A Delsarte–Yudin test of the axes through the roots of E₇ as a ground state of −r on ℝP⁶

N = 63 undirected axes in ℝ⁷ act as classical particles. Two at an angle θ have the distance r = sin θ. The energy E sums −r over all 1953 pairs, and E₀ is its minimum. The candidate is the axes through the roots of E₇, normalized.

Bounds are rounded outwards (lower ones down, upper ones up).

The Coxeter number is 18, so there are 7 × 18 roots. Each has its negative, 2 × 18 − 4 = 32 roots at 60°, as many at 120°, and the rest at 90°. Opposite points share an axis, so the counts at ± each inner product are added and halved.

With t = cos²θ, a pair has f(t) = −(1 − t)^(1/2). The zonal polynomials of ℝP⁶ are P₁ = (7t − 1)/6, P₂ = (33t² − 18t + 1)/16, P₃ = (143t³ − 143t² + 33t − 1)/32, … Decimals are calculated from unrounded values, and then rounded.
t | partners n | f | P₁ | P₂ | P₃
0 | 30 | −1 | −1/6 | 1/16 | −1/32
1/4 | 32 | −0.866025404 | 1/8 | −23/256 | 35/2048
So E/N = ½ Σ n f = −28.8564065. The candidate's structure factors S_k = 1 + Σ n P_k are S₁ = 0, S₂ = 0, S₃ = 39/64, so it's a 2-design. Any configuration's S_k are sums of squares, and for h = Σ c_k P_k,
2E/N = 63c₀ − h(1) + Σ n (f − h) + Σ_(k≥1) c_k S_k.
A bound needs h ≤ f and c₁, c₂, … ≥ 0.

Equality needs h to touch f at each of the candidate's values of t, tangentially except at 0. That takes degree 2, which the design's strength covers. The divided differences of f at 0, 1/4, 1/4 are
order 0: −1, −0.866025404, −0.866025404
order 1: 0.535898385, 0.577350269
order 2: 0.165807537
Newton's products expand as
t = 1/7 + (6/7) P₁
t(t − 1/4) = 1/84 + (39/154) P₁ + (16/33) P₂
So h = −0.921469189 + 0.501331693 P₁ + 0.0803915332 P₂. The slack f − h = t(t − 1/4)² f⁽³⁾(ξ)/6 is nonnegative, like every derivative of f.

Hence E₀/N ≥ (63c₀ − h(1))/2 ≈ (63 × (−0.921469189) − (−0.33974596))/2. Both slack sums vanish exactly on the candidate, so it is a ground state, and −28.856407 ≤ E₀/N ≤ −28.856406. Newton's products have no negative coefficient on P₁, P₂, …, so the proof works for every f with nonnegative derivatives: the candidate is universally optimal in Cohn and Kumar's sense.

Lower degrees give −28.931 (degree 1, contacts at 0.129).